Bounds from concavity in the t–J model on a chain with four-rings and three sites per cell at n = 1/3

Spin-½ electrons move on an infinite one-dimensional lattice with sites A, B and C in each cell, and the operators c are projected so that no site is doubly occupied. Each cell's bonds, with the far end's cell offset in brackets, are of four types:
  α: A–C
  β: B–C
  γ: A–A(1)
  δ: C–C(1)
Coordination numbers are 3 for A, 1 for B, and 4 for C.

  H = Σ_bonds [−t T_ij + J(S_i·S_j − (1/4) n_i n_j)],

with T_ij = Σ_σ (c†_iσ c_jσ + h.c.), n_i = n_i↑ + n_i↓ and S_i the spin at i. Here t = 1 and J = 1. There are n = 1/3 electrons per site, or 1 per cell, and e is the ground-state energy per site. What do energy bounds at other values of J prove about w = ⟨∂H/∂J⟩ per site, in any ground state at J = 1?

Bounds on e and w are rounded outwards (lower ones down, upper ones up). Gaps come from the printed numbers.

Here w = (1/3)⟨S_i·S_j on α bonds⟩ − (1/12)⟨n_i n_j on α bonds⟩ + (1/3)⟨S_i·S_j on β bonds⟩ − (1/12)⟨n_i n_j on β bonds⟩ + (1/3)⟨S_i·S_j on γ bonds⟩ − (1/12)⟨n_i n_j on γ bonds⟩ + (1/3)⟨S_i·S_j on δ bonds⟩ − (1/12)⟨n_i n_j on δ bonds⟩, averaged over equivalent terms. The ground state at J = 1 is a trial state at any other J, so e(J) ≤ e(1) + (J − 1)w. A lower bound at a larger J therefore limits w from below, and one at a smaller J from above.

Lower bounds come from Anderson's argument. In a symmetry-averaged state equivalent terms have equal means, so one cell of H − μ Σ n_i has the same mean as any cluster operator h with the same total coefficient for each type of term. That mean is at least the lowest level of h over all particle numbers. The coefficients are optimized on the sites A0 B0 C0 A1 C1, and then on A0 C0 A1 B1 C1 A2 B2 C2 A3 C3, there with T_ij and S_i·S_j allowed on further pairs, in 6 s a point. Sites are named by position, so B1 is site B of cell 1. Upper bounds are from matrix-product states of bond dimension up to 56. The gap between the two is given relative to the energy that the upper bound gains over uncorrelated sites, filled at random.

At J = 1, with sites numbered from 1 as listed, the coefficients on five sites, at μ = −2.29, round to
  h = −1.21 T_13 + 0.21 T_45 − T_23 − T_14 − T_35 + 1.02 S_1·S_3 − 0.02 S_4·S_5 + S_2·S_3 + S_1·S_4 + S_3·S_5 − 0.82 n_1 n_3 + 0.57 n_4 n_5 − 0.25 n_2 n_3 − 0.25 n_1 n_4 − 0.25 n_3 n_5 + 1.73 n_1 + 0.56 n_4 + 2.29 n_2 + 1.82 n_3 + 0.47 n_5.
With 0, 1, 2, … electrons the lowest levels are about 0.00, −0.471, −0.471, 0.26, 1.70, 4.01. The proved minimum gives e ≥ [−0.4712 − 2.29]/3 ≥ −0.921.

At J = 2, the coefficients on five sites, at μ = −3.09, round to
  h = −1.36 T_13 + 0.36 T_45 − T_23 − T_14 − T_35 + 1.65 S_1·S_3 + 0.35 S_4·S_5 + 2 S_2·S_3 + 2 S_1·S_4 + 2 S_3·S_5 − 1.11 n_1 n_3 + 0.61 n_4 n_5 − 0.5 n_2 n_3 − 0.5 n_1 n_4 − 0.5 n_3 n_5 + 2.33 n_1 + 0.76 n_4 + 3.09 n_2 + 2.25 n_3 + 0.84 n_5.
The levels are about 0.00, −0.061, −0.061, 0.43, 1.17, 3.57. The proved minimum gives e ≥ [−0.0612 − 3.09]/3 ≥ −1.051. A separate certificate, not shown, has less rounded coefficients, and its own minimum over all particle numbers gives −1.050.

The table's other lower bounds, including all those on 10 sites, come from separate certificates that are not shown. Unless stated otherwise, what follows uses the better lower bound in each row.
J | lower bound, 5 sites | lower bound, 10 sites | upper bound | uncorrelated sites | gap
0 | −0.826 | −0.677 | – | – | –
0.25 | −0.847 | −0.697 | – | – | –
0.5 | −0.870 | −0.718 | −0.685 | −0.019 | 5.0%
0.75 | −0.894 | −0.742 | – | – | –
1 | −0.921 | −0.766 | −0.730 | −0.037 | 5.2%
1.5 | −0.980 | −0.821 | – | – | –
2 | −1.050 | −0.883 | −0.843 | −0.074 | 5.2%
3 | −1.238 | −1.051 | – | – | –
4 | −1.597 | −1.327 | – | – | –

The chords from J = 1 are:
  to 0: w ≤ (−0.730 + 0.677) ≤ −0.053
  to 0.25: w ≤ (−0.730 + 0.697)/0.75 ≤ −0.044
  to 0.5: w ≤ (−0.730 + 0.718)/0.5 ≤ −0.024
  to 0.75: w ≤ (−0.730 + 0.742)/0.25 ≤ 0.048
  to 1.5: w ≥ (−0.821 + 0.730)/0.5 ≥ −0.182
  to 2: w ≥ (−0.883 + 0.730) ≥ −0.153
  to 3: w ≥ (−1.051 + 0.730)/2 ≥ −0.161
  to 4: w ≥ (−1.327 + 0.730)/3 ≥ −0.199
So −0.153 ≤ w ≤ −0.053, from J = 2 and 0. The trial state has −0.098 (uncertified). With five sites the range is −0.254 to 0.096. The short chord to 1.5 is not the best, and over so small a step the gap 0.036 amounts to 0.072 in w.

At J = 0.5 the best chords go to 2 and 0: w ≥ (−0.883 + 0.685)/1.5 ≥ −0.132 and w ≤ (−0.685 + 0.677)/0.5 ≤ −0.016, against −0.084 in the trial state.
At J = 2 the best chords go to 3 and 0.25: w ≥ (−1.051 + 0.843) ≥ −0.208 and w ≤ (−0.843 + 0.697)/1.75 ≤ −0.083, against −0.129 in the trial state.
These two ranges overlap, so they do not prove that w changes at all. Concavity also fills in the table: e(1.25) is at least the average of −0.766 and −0.821, so at least −0.794, and at most −0.730 + 0.25 × (−0.053) ≤ −0.743.